Seven impenetrable particles of unequal masses

Point particles of masses 4, 3, 3, 6, 4, 4 and 4 keep that order in a hard box of length 1. H = −Σ(1/mᵢ)∂ᵢ², and ψ vanishes at every contact, so this is a billiard in a 7-simplex. Bound its ground energy E, in units of π².

Bounds are rounded outwards (lower ones down, upper ones up). Percentages come from the printed bounds.

Equal masses m are free fermions with E = 140/m, and adding mass lowers E, so 70/3 ≤ E ≤ 140/3.

Let s₀, …, s₇ be the gaps. Their product φ is positive, and its local energy Hφ/φ, whose minimum is a lower bound (Barta), is 1/(2s₀s₁) + 2/(3s₁s₂) + 2/(3s₂s₃) + 1/(3s₃s₄) + 1/(2s₄s₅) + 1/(2s₅s₆) + 1/(2s₆s₇). Apply AM–GM with the weights (8, 6, 7, 4, 7, 5, 8)/45. The resulting monomial is least at s = (8, 14, 13, 11, 11, 12, 13, 8)/90, so π²E ≥ 8×45³/(8¹⁶·11²²·12¹²·13²⁶·14¹⁴·18⁶·20⁵·21⁷·24⁴·28⁷·32¹⁶)^(1/45), or E ≥ 22.37.

Dropping the kinetic energy of every (k + 1)-th particle turns it into a wall that may stand anywhere. A block between walls costs e/length², and by Hölder the blocks together cost at least (Σ∛e)³. Unequal blocks are triangles and tetrahedra, certified by finite elements. Their e and all cube roots are rounded down.

k | frozen particles | blocks' masses and e | cost
1 | 1, 3, 5, 7 | (3) 1/3; (6) 1/6; (4) 1/4 | (0.693 + 0.550 + 0.629)³ ≥ 6.560
1 | 2, 4, 6 | (4) 1/4; (3) 1/3; (4) 1/4; (4) 1/4 | (0.629 + 0.693 + 0.629 + 0.629)³ ≥ 17.17
2 | 1, 4, 7 | (3, 3) 5/3; (4, 4) 5/4 | (1.185 + 1.077)³ ≥ 11.57
2 | 2, 5 | (4) 1/4; (3, 6) 1.214; (4, 4) 5/4 | (0.629 + 1.066 + 1.077)³ ≥ 21.30
2 | 3, 6 | (4, 3) 1.450; (6, 4) 1.031; (4) 1/4 | (1.131 + 1.010 + 0.629)³ ≥ 21.25
3 | 1, 5 | (3, 3, 6) 3.752; (4, 4) 5/4 | (1.553 + 1.077)³ ≥ 18.19
3 | 2, 6 | (4) 1/4; (3, 6, 4) 3.506; (4) 1/4 | (0.629 + 1.519 + 0.629)³ ≥ 21.41
3 | 3, 7 | (4, 3) 1.450; (6, 4, 4) 3.062 | (1.131 + 1.452)³ ≥ 17.23
3 | 4 | (4, 3, 3) 4.237; (4, 4, 4) 7/2 | (1.618 + 1.518)³ ≥ 30.84

Each particle moves in k of its k + 1 rows, so E ≥ 6.560 + 17.17 ≥ 23.73, E ≥ (11.57 + 21.30 + 21.25)/2 ≥ 27.06 and E ≥ (18.19 + 21.41 + 17.23 + 30.84)/3 ≥ 29.22. From above, try Πsᵃ, with a power a for each gap.

gap | adjacent Σ1/m | a | Σ(1/m)/(2a − 1) | mean s
s₀ | 1/4 | 5/4 | 1/6 | 3.5/31.5 = 0.111
s₁ | 1/4 + 1/3 = 7/12 | 3/2 | 7/24 | 4/31.5 = 0.127
s₂ | 1/3 + 1/3 = 2/3 | 7/4 | 4/15 | 4.5/31.5 = 0.143
s₃ | 1/3 + 1/6 = 1/2 | 3/2 | 1/4 | 4/31.5 = 0.127
s₄ | 1/6 + 1/4 = 5/12 | 3/2 | 5/24 | 4/31.5 = 0.127
s₅ | 1/4 + 1/4 = 1/2 | 3/2 | 1/4 | 4/31.5 = 0.127
s₆ | 1/4 + 1/4 = 1/2 | 3/2 | 1/4 | 4/31.5 = 0.127
s₇ | 1/4 | 5/4 | 1/6 | 3.5/31.5 = 0.111

With Σ(2a + 1) = 31.5 and the fourth column's sum, Dirichlet's integral gives π²E ≤ 30.5×29.5×(37/20)/4. A polynomial factor improves on it:

degree | terms | E ≤ | excess over 30.84 | time
0 | 1 | 42.17 | 37% | 6 ms
1 | 8 | 41.87 | 36% | 6 ms
2 | 36 | 38.95 | 26% | 8 ms
3 | 120 | 38.28 | 24% | 20 ms

So 30.84 ≤ E ≤ 38.28, where the lower bound is the cost of freezing particle 4, since each row is a bound by itself. The last trial state has the mean gaps (0.103, 0.136, 0.145, 0.131, 0.124, 0.130, 0.129, 0.102).